Pairing of 15 active spin-½ fermions in an evenly spaced ladder of 4-fold levels: quasi-spin bounds

The model keeps six levels at ε = 0, 1, 2, 3, 4, 5 (in model units), with room for 2, 2, 2, 2, 2, 2 time-reversed pairs. Of the 15 spin-½ fermions, one in level 2 stays unpaired (seniority 1), and its fixed energy 1 is left out. With p_j pairs in level j, and S₊ = Σ S_j₊ creating a pair in any state,
H = 2 p₂ + 4 p₃ + 6 p₄ + 8 p₅ + 10 p₆ − G S₊S₋, G = 1.
Bound the lowest energy E in this sector.

Bounds are rounded outwards (lower ones down, upper ones up), and the terms that go into them to the safe side. Gaps come from the printed numbers, unless stated otherwise.

Blocking leaves Ω = 2, 1, 2, 2, 2, 2 places for 7 pairs. The levels are quasi-spins 1, 1/2, 1, 1, 1, 1, with S_j₊S_j₋ = p_j(Ω_j − p_j + 1). The Fermi sea p = (2, 1, 2, 2, 0, 0) gives E ≤ 22 − 1·(2·1 + 1·1 + 2·1 + 2·1) = 15. The total quasi-spin is ≤ 11/2, so its Casimir gives S₊S₋ ≤ 7·5 = 35 and E ≥ 22 − 1·35 = −13. The state φ that attains 35 fills each level to 7/11, and has energy (7/11)·58 − 35 ≤ 1.91.

Cauchy–Schwarz. Here the hole ordering S₊S₋ = S₋S₊ + 3 does better. With weights w = 0.13, 0.07, 0.17, 0.2, 0.21, 0.22 of sum 1, S₋S₊ ≤ Σ S_j₋S_j₊/w_j, so H ≥ Σ f_j(p_j) − 3 with convex f_j:
f₁ = −(1/0.13)(p + 1)(2 − p), increments 0, 15.38
f₂ = 2 p − (1/0.07)(p + 1)(1 − p), increments 16.29
f₃ = 4 p − (1/0.17)(p + 1)(2 − p), increments 4.00, 15.76
f₄ = 6 p − (1/0.2)(p + 1)(2 − p), increments 6.00, 16.00
f₅ = 8 p − (1/0.21)(p + 1)(2 − p), increments 8.00, 17.52
f₆ = 10 p − (1/0.22)(p + 1)(2 − p), increments 10.00, 19.09
The 7 smallest increments end at 15.76 (next: 16.00) and give p = (2, 0, 2, 1, 1, 1), so E ≥ 0 − 14.286 + 8 − 4 − 1.524 + 0.909 − 3 ≥ −13.91.

Pair vibrations (RPA). Close the lowest four levels, with seven pairs and energy 22. Let b = S_j₋/√Ω_j above and S_j₊/√Ω_j below. Then b†b is at most the number of excitations and [b, b†] ≤ 1, so Bogoliubov's sum of squares for true bosons, if stable, still bounds H from below. Give the bosons the coupling 0.17, and bound the other 0.83 of G by the Casimir. The modes solve
2/z + 1/(z − 2) + 2/(z − 4) + 2/(z − 6) + 2/(8 − z) + 2/(10 − z) = 1/0.17.
At z = 6.887 the left side is at most 0.2905 + 0.2047 + 0.6928 + 2.2548 + 1.7970 + 0.6425 < 1/0.17, so this chemical potential is stable, and the roots below that are ≤ 0.291, 2.168, 4.376 and 6.887. Their shifts from the closed levels give the zero-point energy, so E ≥ 22 − (0.291 − 0) − (2.168 − 2) − (4.376 − 4) − (6.887 − 6) − 0.83·35 ≥ −8.78.

Two-level pieces. Write H as a sum of five pieces, each with one step of the spectrum and a share of G, so that E is at least the sum of their minima. With q pairs above level k, a piece is tridiagonal in q, for two quasi-spins that Perron–Frobenius makes maximal.
k | piece | quasi-spins | q | lowest ≥
1 | 2 q − 0.11 S₊S₋ | 1, 9/2 | 5 to 7 | 6.773
2 | 2 q − 0.17 S₊S₋ | 3/2, 4 | 4 to 7 | 3.301
3 | 2 q − 0.25 S₊S₋ | 5/2, 3 | 2 to 6 | −2.084
4 | 2 q − 0.27 S₊S₋ | 7/2, 2 | 0 to 4 | −5.277
5 | 2 q − 0.2 S₊S₋ | 9/2, 1 | 0 to 2 | −5.269
Piece 1 has diagonal (7.03, 9.14, 11.69) and off-diagonal −0.11·(√48, √42). Shifted by −6.773, its pivots are 0.257, 0.107, 0.17 > 0.
Piece 2 has diagonal (4.09, 5.92, 8.43, 11.62) and off-diagonal −0.17·(√60, √72, √42). Shifted by −3.301, its pivots are 0.789, 0.421, 0.190, 1.9 > 0.
Piece 5 has diagonal (−4.2, −3.2, −1.4) and off-diagonal −0.2·(√42, √48). Shifted by 5.269, its pivots are 1.07, 0.497, 0.0092 > 0.
Summing all five, E ≥ −2.56.

Barta. No off-diagonal element of H is positive, so E is at least the least local energy Hψ/ψ of any ψ > 0. With the amplitude Π x_j^p_j on each placement of the 7 pairs, Hψ/ψ = Σ 2ε_j p_j − G[7 + (Σ p_j/x_j)(Σ (Ω_j − p_j) x_j)]. For x = 1, 0.879, 0.755, 0.655, 0.523, 0.428, the five lowest of the 75 fillings p and the highest are
(2, 1, 2, 0, 2, 0): 26 − 1·(7 + 9.611·2.166) ≥ −1.82
(2, 1, 2, 2, 0, 0): 22 − 1·(7 + 8.841·1.902) ≥ −1.82
(2, 1, 0, 0, 2, 2): 38 − 1·(7 + 11.6347·2.82) ≥ −1.81
(2, 0, 1, 0, 2, 2): 40 − 1·(7 + 11.822·2.944) ≥ −1.81
(0, 0, 1, 2, 2, 2): 52 − 1·(7 + 12.875·3.634) ≥ −1.79
(0, 1, 2, 2, 2, 0): 38 − 1·(7 + 10.665·2.856) ≥ 0.54
So E ≥ −1.82.

The projected BCS state (S₁₊ + 0.86 S₂₊ + 0.73 S₃₊ + 0.6 S₄₊ + 0.5 S₅₊ + 0.41 S₆₊)⁷|blocked⟩/7! has a squared norm of about 0.986, the t⁷ coefficient of (1 + t)² (1 + 0.7396 t) (1 + 0.5329 t)² (1 + 0.36 t)² (1 + 0.25 t)² (1 + 0.1681 t)². It has ⟨p⟩ ≈ 1.67, 0.784, 1.44, 1.24, 1.05, 0.825 and, from unrounded values, Σ 2ε_j⟨p_j⟩ ≤ 31.38486 and ⟨S₊S₋⟩ ≥ 32.35733, so E ≤ 31.38486 − 1·32.35733 ≤ −0.9724. Barta's least and greatest local energies Hψ/ψ for a converged ψ > 0 (75 components, 20 ms) give −0.9777 ≤ E ≤ −0.9776, with ⟨p⟩ ≈ 1.67, 0.785, 1.44, 1.25, 1.04, 0.819. That upper bound is a gain of 15.9776 on the sea, of which this projected state misses 0.033%.

The column G = 1 gives the gap from each lower bound above to −0.9776, as a share of that gain. The other two use their own gains, and retuned, unrounded bounds.
method | G = 0.25 | G = 1 | G = 4 | time
Casimir | 815% | 75% | 14% | <1 ms
Cauchy–Schwarz | 269% | 81% | 49% | 40 ms
bosons | 262% | 49% | 10% | 0.2 s
two-level pieces | 159% | 9.9% | 0.48% | 0.1 s
Barta | 94% | 5.3% | 0.26% | 30 ms